Sums of squares for a spin-½ chain with XYY, YYX, XZ, ZX and YY terms

Each site n ∈ ℤ has a spin ½, with Pauli matrices Xₙ, Yₙ, Zₙ, and

H = Σₙ [XₙYₙ₊₁Yₙ₊₂ + YₙYₙ₊₁Xₙ₊₂ + 0.25 (XₙZₙ₊₁ + ZₙXₙ₊₁) + YₙYₙ₊₁].

Bound the ground-state energy per site, e, by writing H as a constant plus squares.

Bounds are rounded outwards (lower ones down, upper ones up), but values after ≈ are rounded to the nearest. Gaps come from the printed numbers.

Term by term, e ≥ −3.5. Anticommuting terms do better, with a term shared among its translates where that helps: (0.125X₁Z₂ + 0.125X₂Z₃)² = 0.03125, (0.5Y₁Y₂X₃ + 0.5Y₂Y₃X₄ + 0.25Z₃X₄)² = 0.5625 and (0.5X₁Y₂Y₃ + Y₁Y₂ + 0.5X₂Y₃Y₄)² = 1.5, so e ≥ −√0.03125 − 0.75 − √1.5 ≥ −2.152.

A square A†A has a nonnegative mean, and a Pauli string's lies in [−1, 1]. Write ≃ for equality once summed over translates.
A = 3 + 2Y₁Y₂X₃ + 2Y₂Y₃X₄ has A†A = 17 + 12Y₁Y₂X₃ + 12Y₂Y₃X₄ ≃ 17 + 24Y₁Y₂X₃.
B = 4 + X₁Z₂ + 4Y₁Y₂ + 2X₁Y₂Y₃ + 2X₂Y₃Y₄ has B†B = 41 + 8X₁Z₂ + 32Y₁Y₂ + 8Z₁X₂ + 16X₁Y₂Y₃ + 16X₂Y₃Y₄ ≃ 41 + 8X₁Z₂ + 32Y₁Y₂ + 8Z₁X₂ + 32X₁Y₂Y₃.
The summand of H is then ≃ (1/24) A†A + (1/32) B†B − 191/96, so e ≥ −191/96 ≈ −1.9896.

A better choice:
C = 6 + 3Y₃Y₄ + Z₃X₄ + 3Y₁Y₂X₃ + 3Y₂Y₃X₄ has C†C = 64 + 6X₃Z₄ + 36Y₃Y₄ + 12Z₃X₄ + 36Y₁Y₂X₃ + 36Y₂Y₃X₄ ≃ 64 + 6X₁Z₂ + 36Y₁Y₂ + 12Z₁X₂ + 72Y₁Y₂X₃.
D = 6 + X₁Z₂ + 3Y₁Y₂ + 3X₁Y₂Y₃ + 3X₂Y₃Y₄ has D†D = 64 + 12X₁Z₂ + 36Y₁Y₂ + 6Z₁X₂ + 36X₁Y₂Y₃ + 36X₂Y₃Y₄ ≃ 64 + 12X₁Z₂ + 36Y₁Y₂ + 6Z₁X₂ + 72X₁Y₂Y₃.
The summand of H is then ≃ (1/72) C†C + (1/72) D†D − 16/9, so e ≥ −16/9 ≈ −1.7778.

A better choice:
E = 12 − X₃ + 2X₂Z₃ + 7Y₂Y₃ + 3X₁Y₂Y₃ + 6X₂Y₃Y₄ + 5X₃Y₄Y₅ has E†E = 268 + 42X₁ − 24X₃ + 48X₂Z₃ + 168Y₂Y₃ + 28Z₂X₃ − 10Y₄Y₅ + 72X₁Y₂Y₃ + 12X₁Z₂X₃ + 144X₂Y₃Y₄ + 120X₃Y₄Y₅ ≃ 268 + 18X₁ + 48X₁Z₂ + 158Y₁Y₂ + 28Z₁X₂ + 336X₁Y₂Y₃ + 12X₁Z₂X₃.
F = 12 − X₃ − Z₂X₃ + 7Y₃Y₄ + 2Z₃X₄ + 5Y₁Y₂X₃ + 6Y₂Y₃X₄ + 3Y₃Y₄X₅ has F†F = 269 + 2Z₂ − 24X₃ + 42X₅ − 10Y₁Y₂ − 24Z₂X₃ + 28X₃Z₄ + 168Y₃Y₄ + 48Z₃X₄ + 120Y₁Y₂X₃ − 12X₂Z₃X₄ + 144Y₂Y₃X₄ + 12X₃Z₄X₅ + 72Y₃Y₄X₅ ≃ 269 + 18X₁ + 2Z₁ + 28X₁Z₂ + 158Y₁Y₂ + 24Z₁X₂ + 336Y₁Y₂X₃.
G = 10 − 4X₂ + 3Y₂Y₃ + Z₂X₃ + 3Y₃Y₄ + 3Z₃X₄ + 5Y₁Y₂X₃ + 3Y₂Y₃X₄ has G†G = 178 − 80X₂ + 18X₄ + 6X₂Z₃ + 60Y₂Y₃ + 20Z₂X₃ + 18X₃Z₄ + 60Y₃Y₄ + 60Z₃X₄ + 18Y₂Y₄ + 100Y₁Y₂X₃ − 24X₂Y₃Y₄ − 18X₂Z₃X₄ + 60Y₂Y₃X₄ ≃ 178 − 62X₁ + 24X₁Z₂ + 120Y₁Y₂ + 80Z₁X₂ + 18Y₁Y₃ − 24X₁Y₂Y₃ − 18X₁Z₂X₃ + 160Y₁Y₂X₃.
J = X₂ − X₂Z₃ − 2Y₂Y₃ − Z₂X₃ + 2Y₃Y₄ + Y₁Y₂X₃ + Y₂Y₃X₄ has J†J = 13 − 2Z₃ − 4X₄ + 4X₂Z₃ + 2Y₂Y₃ + 4Z₂X₃ − 8Y₂Y₄ + 2Y₁Z₂Y₃ + 4X₂Y₃Y₄ − 2X₂Z₃X₄ − 2Z₂X₃X₄ ≃ 13 − 4X₁ − 2Z₁ + 4X₁Z₂ + 2Y₁Y₂ + 4Z₁X₂ − 8Y₁Y₃ + 4X₁Y₂Y₃ − 2X₁Z₂X₃ + 2Y₁Z₂Y₃ − 2Z₁X₂X₃.
The summand of H is then ≃ 0.00297 E†E + 0.00239 F†F + 0.00123 G†G + 0.0028 J†J − 1.69421 − 0.00902 X₁ + 0.00082 Z₁ − 0.0002 X₁Z₂ − 0.00008 Y₁Y₂ − 0.00012 Z₁X₂ + 0.00026 Y₁Y₃ + 0.0204 X₁Y₂Y₃ − 0.0079 X₁Z₂X₃ + 0.00016 Y₁Y₂X₃ − 0.0056 Y₁Z₂Y₃ + 0.0056 Z₁X₂X₃, so e ≥ −1.74437, after subtracting the sizes of the leftover strings.

Matrix-product states of bond dimension χ give e ≤ −1.522 (χ = 2), −1.578 (χ = 4), −1.6005 (χ = 8) and −1.6007 (χ = 16 to 32). From its unrounded means, the best has ⟨E†E⟩ = 14, ⟨F†F⟩ = 16, ⟨G†G⟩ = 16 and ⟨J†J⟩ = 2.0. With their weights these contribute 0.042 + 0.038 + 0.020 + 0.006 = 0.106 to its excess of about 0.144 over −1.74437, and the leftover strings the rest. The best product state found has −1.5225, which puts the correlation energy at about 0.0782. Gaps to −1.6007 below are fractions of that.

A semidefinite program finds the best squares built from all strings, of limited length, in a window of sites, with leftover terms of H bounded by their size:

most factors | most sites spanned | window | strings | e ≥ | gap | time
1 | 1 | 4 | 13 | −3.5 | 24× | 0.02 s
1 | 1 | 12 | 37 | −3.5 | 24× | 0.03 s
2 | 2 | 4 | 40 | −1.768 | 214% | 0.04 s
2 | 2 | 10 | 112 | −1.732 | 168% | 0.4 s
2 | 3 | 6 | 100 | −1.646 | 58% | 0.2 s
3 | 3 | 4 | 112 | −1.748 | 188% | 0.2 s
3 | 3 | 6 | 208 | −1.6098 | 12% | 3 s
2 | 3 | 10 | 184 | −1.637 | 46% | 3 s

So −1.6098 ≤ e ≤ −1.6007. The lower bound comes from the row (3, 3, 6), by a separate certificate that is not printed. The row (2, 3, 6) falls from −1.646 to −1.687 when the squares may not use Yₙ anywhere, −1.659 without YₙXₙ₊₁, −1.659 without XₙYₙ₊₁, −1.656 without ZₙXₙ₊₁, −1.656 without XₙZₙ₊₁, −1.652 without Xₙ, −1.652 without YₙYₙ₊₁ and −1.649 without YₙYₙ₊₂. Other strings, which it uses no more than these, were not tested.

uncertified mean | best row's optimum | trial state
XₙYₙ₊₁Yₙ₊₂ | −0.442 | −0.426
YₙYₙ₊₁Xₙ₊₂ | −0.442 | −0.426
XₙZₙ₊₁ | −0.040 | −0.035
ZₙXₙ₊₁ | −0.040 | −0.035
YₙYₙ₊₁ | −0.705 | −0.731
Xₙ | 0.406 | 0.417
Zₙ | −0.066 | −0.065
YₙYₙ₊₂ | 0.703 | 0.732
XₙZₙ₊₁Xₙ₊₂ | 0.006 | −0.005